Testing 17 moments of five fermion modes

The c are fermion operators, and n = c†c. Does any state have these means?
  (a) ⟨n₁⟩ = 0.8, ⟨n₃⟩ = 0.5, ⟨n₄⟩ = 0.58, ⟨n₅⟩ = 0.78, ⟨n₁n₂⟩ = 0.44, ⟨n₁n₃⟩ = 0.14, ⟨n₂n₃⟩ = 0.2, ⟨n₂n₄⟩ = 0.08, ⟨n₃n₄⟩ = 0.04, ⟨n₃n₅⟩ = 0.22, ⟨n₄n₅⟩ = 0.4, ⟨c†₁c₄⟩ = −0.22, ⟨n₂c†₁c₄⟩ = −0.12, ⟨n₃c†₁c₄⟩ = 0.3, ⟨c†₁c†₄c₅c₂⟩ = −0.22, ⟨c†₁c†₅c₃c₂⟩ = 0, ⟨c†₂c†₃c₅c₄⟩ = −0.08
  (b) ⟨n₁⟩ = 0.48, ⟨n₃⟩ = 0.6, ⟨n₄⟩ = 0.72, ⟨n₅⟩ = 0.6, ⟨n₁n₂⟩ = 0.12, ⟨n₁n₃⟩ = 0.44, ⟨n₂n₃⟩ = 0.56, ⟨n₂n₄⟩ = 0.66, ⟨n₃n₄⟩ = 0.26, ⟨n₃n₅⟩ = 0.24, ⟨n₄n₅⟩ = 0.56, ⟨c†₁c₄⟩ = −0.04, ⟨n₂c†₁c₄⟩ = −0.3, ⟨n₃c†₁c₄⟩ = −0.02, ⟨c†₁c†₄c₅c₂⟩ = 0.16, ⟨c†₁c†₅c₃c₂⟩ = −0.16, ⟨c†₂c†₃c₅c₄⟩ = −0.18
  (c) ⟨n₁⟩ = 0.48, ⟨n₃⟩ = 0.5, ⟨n₄⟩ = 0.56, ⟨n₅⟩ = 0.96, ⟨n₁n₂⟩ = 0.24, ⟨n₁n₃⟩ = 0.14, ⟨n₂n₃⟩ = 0.04, ⟨n₂n₄⟩ = 0.1, ⟨n₃n₄⟩ = 0.32, ⟨n₃n₅⟩ = 0.2, ⟨n₄n₅⟩ = 0.46, ⟨c†₁c₄⟩ = 0.28, ⟨n₂c†₁c₄⟩ = −0.24, ⟨n₃c†₁c₄⟩ = 0.42, ⟨c†₁c†₄c₅c₂⟩ = −0.2, ⟨c†₁c†₅c₃c₂⟩ = −0.1, ⟨c†₂c†₃c₅c₄⟩ = 0.14
  (d) ⟨n₁⟩ = 0.24, ⟨n₃⟩ = 0.08, ⟨n₄⟩ = 0.68, ⟨n₅⟩ = 0.12, ⟨n₁n₂⟩ = 0.16, ⟨n₁n₃⟩ = 0, ⟨n₂n₃⟩ = 0.04, ⟨n₂n₄⟩ = 0.64, ⟨n₃n₄⟩ = 0, ⟨n₃n₅⟩ = 0.04, ⟨n₄n₅⟩ = 0, ⟨c†₁c₄⟩ = 0.32, ⟨n₂c†₁c₄⟩ = 0.32, ⟨n₃c†₁c₄⟩ = 0, ⟨c†₁c†₄c₅c₂⟩ = 0.04, ⟨c†₁c†₅c₃c₂⟩ = 0.04, ⟨c†₂c†₃c₅c₄⟩ = 0

(a) For A = x₁·c†₁c₃c₂ + x₂·n₃c₅ + x₃·c†₄c₃c₂ + x₄·c†₅c₄c₃ with real x, every state has ⟨A†A + AA†⟩ = xᵀMx ≥ 0 (the T2 condition). Here Mᵢⱼ is the real part of ⟨Oᵢ†Oⱼ + OⱼOᵢ†⟩, for the operators O in A. The given means are real, so the adjoint of each operator has the same mean:
  M₁₁ = ⟨n₁⟩ − ⟨n₁n₂⟩ − ⟨n₁n₃⟩ + ⟨n₂n₃⟩; M₁₂ = ⟨c†₁c†₅c₃c₂⟩; M₁₃ = ⟨c†₁c₄⟩ − ⟨n₂c†₁c₄⟩ − ⟨n₃c†₁c₄⟩; M₁₄ = −⟨c†₁c†₄c₅c₂⟩
  M₂₂ = ⟨n₃⟩; M₂₃ = ⟨c†₂c†₃c₅c₄⟩; M₂₄ = 0
  M₃₃ = ⟨n₄⟩ + ⟨n₂n₃⟩ − ⟨n₂n₄⟩ − ⟨n₃n₄⟩; M₃₄ = 0
  M₄₄ = ⟨n₅⟩ + ⟨n₃n₄⟩ − ⟨n₃n₅⟩ − ⟨n₄n₅⟩
With the given numbers, M = [[0.42, 0, −0.4, 0.22], [0, 0.5, −0.08, 0], [−0.4, −0.08, 0.66, 0], [0.22, 0, 0, 0.2]]. No principal 2 × 2 minor is negative. Completing squares,
  50xᵀMx = (1/10)(11x₁ + 10x₄)² + (1/25)(25x₂ − 4x₃)² + (1/890)(89x₁ − 200x₃)² − (27999/2225)x₃².

The squared forms are independent, so a negative coefficient makes xᵀMx negative for some x, and no state has these means. For example, A = 2c†₁c₃c₂ + c†₄c₃c₂ − 2c†₅c₄c₃ demands 4⟨n₁⟩ + ⟨n₄⟩ + 4⟨n₅⟩ + 4⟨c†₁c₄⟩ − 4⟨n₁n₂⟩ − 4⟨n₁n₃⟩ + 5⟨n₂n₃⟩ − ⟨n₂n₄⟩ + 3⟨n₃n₄⟩ − 4⟨n₃n₅⟩ − 4⟨n₄n₅⟩ − 4⟨n₂c†₁c₄⟩ − 4⟨n₃c†₁c₄⟩ + 8⟨c†₁c†₄c₅c₂⟩ ≥ 0, but 4·0.8 + 0.58 + 4·0.78 + 4·(−0.22) − 4·0.44 − 4·0.14 + 5·0.2 − 0.08 + 3·0.04 − 4·0.22 − 4·0.4 − 4·(−0.12) − 4·0.3 + 8·(−0.22) = −0.22.

(b) With the given numbers, M = [[0.48, −0.16, 0.28, −0.16], [−0.16, 0.6, −0.18, 0], [0.28, −0.18, 0.36, 0], [−0.16, 0, 0, 0.06]]. Completing squares,
  50xᵀMx = (1/3)(−8x₁ + 3x₄)² + (1/6)(4x₁ − 12x₂ + 21x₃)² + (3/2)(2x₂ + 11x₃)² − 237x₃².

No state has these means: A = c†₁c₃c₂ − c†₄c₃c₂ + 2c†₅c₄c₃ demands ⟨n₁⟩ + ⟨n₄⟩ + 4⟨n₅⟩ − 2⟨c†₁c₄⟩ − ⟨n₁n₂⟩ − ⟨n₁n₃⟩ + 2⟨n₂n₃⟩ − ⟨n₂n₄⟩ + 3⟨n₃n₄⟩ − 4⟨n₃n₅⟩ − 4⟨n₄n₅⟩ + 2⟨n₂c†₁c₄⟩ + 2⟨n₃c†₁c₄⟩ − 4⟨c†₁c†₄c₅c₂⟩ ≥ 0, but 0.48 + 0.72 + 4·0.6 − 2·(−0.04) − 0.12 − 0.44 + 2·0.56 − 0.66 + 3·0.26 − 4·0.24 − 4·0.56 + 2·(−0.3) + 2·(−0.02) − 4·0.16 = −0.12.

(c) With the given numbers, M = [[0.14, −0.1, 0.1, 0.2], [−0.1, 0.5, 0.14, 0], [0.1, 0.14, 0.18, 0], [0.2, 0, 0, 0.62]]. Completing squares,
  50xᵀMx = (1/31)(10x₁ + 31x₄)² + (1/9)(5x₁ + 7x₂ + 9x₃)² + (16/99)(−5x₁ + 11x₂)² − (1038/341)x₁².

No state has these means: A = n₃c₅ + 2c†₁c₃c₂ − c†₄c₃c₂ − c†₅c₄c₃ demands 4⟨n₁⟩ + ⟨n₃⟩ + ⟨n₄⟩ + ⟨n₅⟩ − 4⟨c†₁c₄⟩ − 4⟨n₁n₂⟩ − 4⟨n₁n₃⟩ + 5⟨n₂n₃⟩ − ⟨n₂n₄⟩ − ⟨n₃n₅⟩ − ⟨n₄n₅⟩ + 4⟨n₂c†₁c₄⟩ + 4⟨n₃c†₁c₄⟩ + 4⟨c†₁c†₄c₅c₂⟩ + 4⟨c†₁c†₅c₃c₂⟩ − 2⟨c†₂c†₃c₅c₄⟩ ≥ 0, but 4·0.48 + 0.5 + 0.56 + 0.96 − 4·0.28 − 4·0.24 − 4·0.14 + 5·0.04 − 0.1 − 0.2 − 0.46 + 4·(−0.24) + 4·0.42 + 4·(−0.2) + 4·(−0.1) − 2·0.14 = −0.02.

(d) With the given numbers, M = [[0.12, 0.04, 0, −0.04], [0.04, 0.08, 0, 0], [0, 0, 0.08, 0], [−0.04, 0, 0, 0.08]]. Completing squares,
  25xᵀMx = 2x₃² + (1/2)(x₁ + 2x₂)² + (1/2)(−x₁ + 2x₄)² + 2x₁².

No square has a negative coefficient, which proves nothing by itself. But the means are those of −2|11000⟩ + |10010⟩ + |10001⟩ + |01100⟩ + 4|01010⟩ + |01001⟩ − |00101⟩ (created in the order of the modes), of squared norm 25.